A one-dimensional mixture of four Bose gases with contact repulsion

Spinless particles fill an infinite line, with ħ = 1, total density 1 and pair potentials λc δ(x − x′). We bound the ground-state energy per particle, E, at λ = 0.02, 0.1, 1 and 5.

Species | Density | Mass | c with A | c with B | c with C | c with D
A (boson) | 0.3 | 1 | 3 | 1 | 0 | 1
B (boson) | 0.5 | 2 | 1 | 2 | 1 | 4
C (boson) | 0.1 | 1 | 0 | 1 | 2 | 2
D (boson) | 0.1 | 2 | 1 | 4 | 2 | 4

Bounds on E and e(γ) are rounded outwards (lower ones down, upper ones up). Gaps come from the printed numbers.

A Lieb–Liniger gas of density n, inverse mass μ and coupling g has the energy density μn³e(γ)/2, with γ = g/(μn). Here e rises from γ at weak coupling to π²/3, and is enclosed from its integral equation, at the unrounded γ. The lowest state of any symmetry is bosonic, so this is a lower bound for any set of species that share μ and g. Split H into such pieces, where the μ's of those that hold a species add to at most its 1/mass, and the g's of those that hold a pair to at most its λc. The pieces' energies add to a lower bound.

λ | Piece | n | μ | g | γ | e(γ) ≥ | Energy
0.02 | ABD | 0.9 | 0.25 | 0.02 | 0.0889 | 0.078153 | 0.007122
0.02 | BCD | 0.7 | 0.205 | 0.02 | 0.139 | 0.11854 | 0.004168
0.02 | CD | 0.2 | 0.043 | 0.02 | 2.33 | 1.1580 | 0.000199
0.02 | A | 0.3 | 0.75 | 0.04 | 0.178 | 0.14800 | 0.001499
0.02 | D | 0.1 | 0.002 | 0.02 | 100 | 3.1621 | 0.000003
So E ≥ 0.01299. Unused coupling: BD 0.04.
0.1 | ABD | 0.9 | 0.27 | 0.1 | 0.412 | 0.3103 | 0.03054
0.1 | BCD | 0.7 | 0.226 | 0.1 | 0.632 | 0.4443 | 0.01722
0.1 | A | 0.3 | 0.73 | 0.2 | 0.913 | 0.5959 | 0.00587
0.1 | C | 0.1 | 0.774 | 0.1 | 1.29 | 0.7743 | 0.00030
0.1 | D | 0.1 | 0.004 | 0.2 | 500 | 3.263 | 0.00001
So E ≥ 0.0539. Unused coupling: BD 0.2, CD 0.1.
1 | ABD | 0.9 | 0.32 | 1 | 3.47 | 1.468 | 0.1712
1 | BCD | 0.7 | 0.18 | 1 | 7.94 | 2.140 | 0.0661
1 | A | 0.3 | 0.68 | 2 | 9.80 | 2.296 | 0.0211
1 | C | 0.1 | 0.82 | 1 | 12.2 | 2.445 | 0.0010
So E ≥ 0.259. Unused coupling: BD 2, CD 1, DD 2.
5 | ABD | 0.9 | 0.5 | 5 | 11.1 | 2.383 | 0.4343
5 | A | 0.3 | 0.5 | 10 | 66.7 | 3.101 | 0.0209
5 | C | 0.1 | 1 | 10 | 100 | 3.162 | 0.0016
So E ≥ 0.456. Unused coupling: BB 5, BC 5, BD 15, CD 10, DD 15.

From above, a group of species shares one Lieb–Liniger wavefunction, with μ averaged over its particles and g over its pairs. Groups that overlap are independent, and add the mean field λc n n′ for each two of their species. Separate domains divide the line; n is then the density inside one, and its energy is weighted by its share.

λ | Group | Domain (share) | n | μ | g | γ | e(γ) ≤ | Energy
0.02 | A | 1 (0.85) | 6/17 | 1 | 0.06 | 0.170 | 0.1422 | 0.002657
0.02 | B | 1 (0.85) | 10/17 | 0.5 | 0.04 | 0.136 | 0.1160 | 0.005017
0.02 | C | 1 (0.85) | 2/17 | 1 | 0.04 | 0.340 | 0.2634 | 0.000182
0.02 | D | 2 (0.15) | 2/3 | 0.5 | 0.08 | 0.240 | 0.1939 | 0.002154
Mean field adds 0.004706, so E ≤ 0.01472.
0.1 | A | 1 (0.85) | 6/17 | 1 | 0.3 | 0.850 | 0.5635 | 0.01053
0.1 | B | 1 (0.85) | 10/17 | 0.5 | 0.2 | 0.680 | 0.4716 | 0.02040
0.1 | C | 1 (0.85) | 2/17 | 1 | 0.2 | 1.70 | 0.9412 | 0.00065
0.1 | D | 2 (0.15) | 2/3 | 0.5 | 0.4 | 1.20 | 0.7334 | 0.00815
Mean field adds 0.02353, so E ≤ 0.0633.
1 | A | 1 (0.48) | 0.625 | 1 | 3 | 4.80 | 1.7351 | 0.1017
1 | CD | 1 (0.48) | 5/12 | 0.75 | 2.5 | 8.00 | 2.1465 | 0.0279
1 | B | 2 (0.52) | 25/26 | 0.5 | 2 | 4.16 | 1.6170 | 0.1869
Mean field adds 0.0625, so E ≤ 0.379.
5 | A | 1 (0.39) | 10/13 | 1 | 15 | 19.5 | 2.712 | 0.2407
5 | C | 1 (0.39) | 10/39 | 1 | 10 | 39.0 | 2.978 | 0.0098
5 | B | 2 (0.5) | 1 | 0.5 | 10 | 20.0 | 2.725 | 0.3406
5 | D | 3 (0.11) | 10/11 | 0.5 | 20 | 44.0 | 3.011 | 0.0622
So E ≤ 0.654.

Method | λ = 0.02 | λ = 0.1 | λ = 1 | λ = 5
E ≥, pieces of one species (0.04 s per λ) | 0.00680 | 0.0264 | 0.100 | 0.136
E ≥, pieces of up to two species (0.1 s) | 0.01116 | 0.0453 | 0.208 | 0.361
E ≥, pieces of up to three species (0.1 s) | 0.01299 | 0.0539 | 0.259 | 0.456
E ≥, pieces of up to four species (0.2 s) | 0.01299 | 0.0539 | 0.259 | 0.456
E ≤, all independent | 0.01581 | 0.0715 | 0.551 | 2.387
E ≤, one group | 0.01573 | 0.0697 | 0.422 | 0.859
E ≤, all apart | 0.02180 | 0.0935 | 0.500 | 0.894
E ≤, best grouping | 0.01472 | 0.0633 | 0.379 | 0.654
best gap/upper bound | 12% | 15% | 32% | 30%